Rydberg blockade on a 10-site patch of the Lieb lattice, at detuning Δ = 0

10 atoms sit on a square grid of spacing 1 (dots are empty):
  1  2  3  .
  4  .  5  .
  6  7  8  9
  .  . 10  .
A radius of 1.6 blockades 17 pairs: 1–2, 1–4, 2–3, 2–4, 2–5, 3–5, 4–6, 4–7, 5–7, 5–8, 5–9, 6–7, 7–8, 7–10, 8–9, 8–10, 9–10. No such pair may be doubly excited. In units of half the Rabi frequency, H = −Σ σˣᵢ − Δk on the allowed configurations, where k counts excited atoms and Δ = 0. Bound the lowest energy E₀.

Bounds, including those on Hψ/ψ, ⟨k⟩ and the cliques' levels, are rounded outwards (lower ones down, upper ones up). Widths come from the printed bounds.

Keeping the blockade only inside the cliques {1}, {2,3,5}, {4,6,7}, {8,9,10} enlarges the space, which can only lower the energy. Each clique is then a superatom whose drive grows as √size, with lowest level −√3 > −1.733 and −√1 = −1, so E₀ ≥ −3×1.733 − 1 = −6.199.

Off-diagonal elements are ≤ 0, so E₀ ≥ min Hψ/ψ for any ψ > 0 (Barta). The N(k) configurations with k excitations leave at most F(k) atoms free to be excited. Take ψ = 0.65ᵏ. Then Hψ/ψ (last column) is lowest for an excited set that leaves the most free:
k | N | such a set | its free atoms | F | −k/0.65 − 0.65F ≥
0 | 1 | {} | {1…10} | 10 | −6.5
1 | 10 | {1} | {3,5…10} | 7 | −6.09
2 | 28 | {1,3} | {6…10} | 5 | −6.33
3 | 24 | {1,3,6} | {8,9,10} | 3 | −6.57
4 | 5 | {1,3,6,8} | {} | 0 | −6.16
So this ψ gives E₀ ≥ −6.57. From above, ψ = 0.6ᵏ weights the rows by N×0.36ᵏ ≈ 1, 3.60, 3.63, 1.12, 0.0840. The unrounded weights give ⟨k⟩ ≥ 1.542, so E₀ ≤ −(2/0.6)⟨k⟩ ≤ −5.14.

Now let ψ be any function of k. Barta gives E₀ ≥ −6.33 if every ratio r(k) = ψ(k+1)/ψ(k) has F(k)r(k) ≤ 6.33 − k/r(k−1). Rounding each down:
  r(0) = 6.33/10 → 0.633
  r(1) = (6.33 − 1/0.633)/7 → 0.678603
  r(2) = (6.33 − 2/0.678603)/5 → 0.676553
  r(3) = (6.33 − 3/0.676553)/3 → 0.631919
and finally 6.33 − 4/0.631919 ≈ 0.000075 ≥ 0. This is a tridiagonal eigenproblem with squared off-diagonals (k+1)F(k) = 10, 14, 15, 12. Rayleigh's upper bound replaces F(k) by its mean (k+1)N(k+1)/N(k), giving 10, 2²×28/10 ≈ 11.2, 3²×24/28 ≈ 7.71, 4²×5/24 ≈ 3.33.

Or each excited atom brings its own factor:
atoms | neighbours | factor | true occupation ≈
1 | 1: {2,4} | 0.84 | 0.34
3, 6 | 3: {2,5} | 0.7 | 0.33
9, 10 | 9: {5,8,10} | 0.6 | 0.17
2, 4 | 2: {1,3,4,5} | 0.38 | 0.06
8 | 8: {5,7,9,10} | 0.53 | 0.11
5, 7 | 5: {2,3,7,8,9} | 0.6 | 0.07
Of the 68 configurations, none is worse than the first of these three:
  {2,7,9} excited, none free: −1/0.38 − 2/0.6 ≥ −5.965
  {1,3,7,9} excited, none free: −1/0.84 − 1/0.7 − 2/0.6 ≥ −5.953
  {3,4,8} excited, none free: −1/0.7 − 1/0.38 − 1/0.53 ≥ −5.947
So E₀ ≥ −5.965, against −6.57 with one factor.

Barta's and Rayleigh's bounds, each optimized separately, with parameters counted after symmetry and widths relative to the 5.3403 that driving provably gains:
  ψ(k), from the two tridiagonal eigenvalues (4 parameters): [−6.3300, −5.1686], 22%
  a factor per excited atom (6 parameters): [−5.9405, −5.3234], 12%
  × a function of k (9 parameters): [−5.5918, −5.3283], 4.9%
  × a factor per free atom (12 parameters): [−5.3931, −5.3397], 1.0%
  × pair factors at distance 2 in the blockade graph (20 parameters): [−5.3702, −5.3400], 0.57%
  eigenvector (all 68 configurations): [−5.3404, −5.3403]

Eigenvectors also give E₀ ≥ −4.9392 at Δ = −0.25 and −5.7911 at 0.25. By concavity in Δ, the ground state's ⟨k⟩ lies between 4(5.3403 − 4.9392) = 1.6044 and 4(5.7911 − 5.3403) = 1.8032.